Ground-space overlaps and the gap of a qubit chain with a matrix-product ground state

On an infinite chain with the states |0⟩, |1⟩, Ω has amplitudes ⋯A(s₁)A(s₂)⋯, where
A(0) = [[0,3], [1,0]]
A(1) = [[3,0], [0,−1]]
In H = Σhᵢ, each h projects 3 adjacent sites on the kernel of their density matrix in Ω. Bound the bulk gap Δ.

All bounds are rounded outwards (lower ones down, upper ones up). Percentages come from the printed bounds.

The entries of A(s₁)A(s₂)A(s₃) give the 3-site states that occur in Ω:
(1,1): 9|001⟩ − 3|010⟩ + 9|100⟩ + 27|111⟩
(1,2): 9|000⟩ + 3|011⟩ − 9|101⟩ + 27|110⟩
(2,1): 3|000⟩ + 9|011⟩ − 3|101⟩ + |110⟩
(2,2): −3|001⟩ + 9|010⟩ − 3|100⟩ − |111⟩
They span 4 of 8 dimensions. Products of length 2 span all 2×2 matrices and 3 sites have exactly 4 zero-energy states. So on any longer stretch those differ only by their end indices, and Ω is the infinite chain's only one.

Lower bounds. Let εₘ be the least nonzero level of m consecutive terms with open ends. Terms more than 2 apart commute, so their products are ≥ 0, and ‖h‖ ≤ 1. Squaring the block and adding its translates, as Knabe did, then gives Δ ≥ (mεₘ − 2²)/(m − 2), which no length below makes positive. A semidefinite program also finds a γ for which H² − γH splits into positive m-term pieces and positive distant products, so Δ ≥ γ.
m | largest matrix | εₘ ≥ | unknowns in the program | γ | seconds
3 | 16 | 0.3760 | 42 | 0.117647 | 0.02
4 | 32 | 0.2861 | – | not run | <0.01
5 | 64 | 0.2358 | – | not run | <0.01
6 | 128 | 0.2050 | – | not run | 0.02
7 | 256 | 0.1848 | – | not run | 0.09
8 | 512 | 0.1708 | – | not run | 0.4
9 | 1024 | 0.1608 | – | not run | 3

The transfer map E(X) = ΣA(s)XA(s)ᵀ is [[9,9], [1,1]] on X₁₁,X₂₂ and [[−3,3], [3,−3]] on X₁₂,X₂₁. From (x + 6)x²(x − 10) = 0 its top eigenvalue is λ = 10, with left eigenvector L = diag(1, 1) and right R = diag(9, 1). The next in modulus is −6, so the correlation length is 1.96.

Inner products of n-site ground states are entries of Eⁿ, here block by block:
E²: [[90,90], [10,10]]; [[18,−18], [−18,18]]
E³: [[900,900], [100,100]]; [[−108,108], [108,−108]]
E⁴: [[9000,9000], [1000,1000]]; [[648,−648], [−648,648]]
E⁵: [[90000,90000], [10000,10000]]; [[−3888,3888], [3888,−3888]]
They fix δ = ‖G_XY G_YZ − G_XYZ‖, where G projects on the zero-energy states of adjacent stretches X, Y, Z. Following Fannes, Nachtergaele and Werner, cover the chain by blocks XY of m terms, s = |X| = |Z| sites apart. Each is at least εₘ(1 − G), and those projectors add up to an operator with gap at least 1 − 2δ. Averaging over the s placements gives Δ ≥ (s/m)εₘ(1 − 2δ):
3+2+3 sites: δ ≤ 0.582, no bound
3+3+3 sites: δ ≤ 0.346, Δ ≥ (3/4)·0.2861·0.308 ≥ 0.0660
4+3+4 sites: δ ≤ 0.355, Δ ≥ (4/5)·0.2358·0.29 ≥ 0.0547
4+4+4 sites: δ ≤ 0.213, Δ ≥ (4/6)·0.2050·0.574 ≥ 0.0784
5+4+5 sites: δ ≤ 0.215, Δ ≥ (5/7)·0.1848·0.57 ≥ 0.0752
5+5+5 sites: δ ≤ 0.129, Δ ≥ (5/8)·0.1708·0.742 ≥ 0.0792
6+5+6 sites: δ ≤ 0.13, Δ ≥ (6/9)·0.1608·0.74 ≥ 0.0793
Nachtergaele's martingale method instead sorts an excitation by the leftmost site Z at which it leaves the ground space. If YZ has n sites and m terms, X is infinite and δ√n < 1, then Δ ≥ εₘ(1 − δ√n)²/m:
∞+4+1 sites: δ ≤ 0.175, δ√5 ≤ 0.392, Δ ≥ 0.3760·0.608²/3 ≥ 0.0463
∞+5+1 sites: δ ≤ 0.104, δ√6 ≤ 0.255, Δ ≥ 0.2861·0.745²/4 ≥ 0.0396
∞+6+1 sites: δ ≤ 0.0623, δ√7 ≤ 0.165, Δ ≥ 0.2358·0.835²/5 ≥ 0.0328
∞+7+1 sites: δ ≤ 0.0374, δ√8 ≤ 0.106, Δ ≥ 0.2050·0.894²/6 ≥ 0.0273
∞+8+1 sites: δ ≤ 0.0224, δ√9 ≤ 0.068, Δ ≥ 0.1848·0.932²/7 ≥ 0.0229
∞+9+1 sites: δ ≤ 0.0135, δ√10 ≤ 0.043, Δ ≥ 0.1708·0.957²/8 ≥ 0.0195
∞+10+1 sites: δ ≤ 0.00807, δ√11 ≤ 0.027, Δ ≥ 0.1608·0.973²/9 ≥ 0.0169

One site has density matrix [[9,0], [0,41]]/50. A single mode Σₓe^(ikx)(Oₓ − ⟨O⟩)Ω is orthogonal to Ω, so Δ is at most its energy f/S, where f and S are the Fourier sums over all x of ⟨O₀†HOₓ⟩ and of the connected Cₓ = ⟨O₀†Oₓ⟩. Leaving out each O that repeats a bound:
O | ⟨O⟩ | C₀, C₁, C₂ | f | k | S | Δ ≤
|0⟩⟨0| | 9/50 | 369/2500, 36/625, 0 | 9/34 + (72/425) cos k − 0.0305 cos 2k | 0 | 657/2500 | 1.54
|0⟩⟨1| | 0 | 41/50, −27/500, 9/100 | 41/50 + 0.6664 cos k + (36/425) cos 2k | π | 689/500 | 0.173
|1⟩⟨0| | 0 | 9/50, −27/500, 9/100 | 9/50 + (216/2125) cos k + (36/425) cos 2k | π | 369/500 | 154/697
Optimizing a plane wave of one tensor that replaces the A's on 1, 2, 3, 4, 5, 6 sites (4, 8, 16, 32, 64, 128 parameters, 0.1 s) gives Δ ≤ 0.117648, 0.117648, 0.117648, 0.117648, 0.117648, 0.117648 at k = π.

So 0.117647 ≤ Δ ≤ 0.117648, a width of under 0.001% of the upper bound. Overlapping blocks reach 67% of the upper bound, and the martingale method 39%.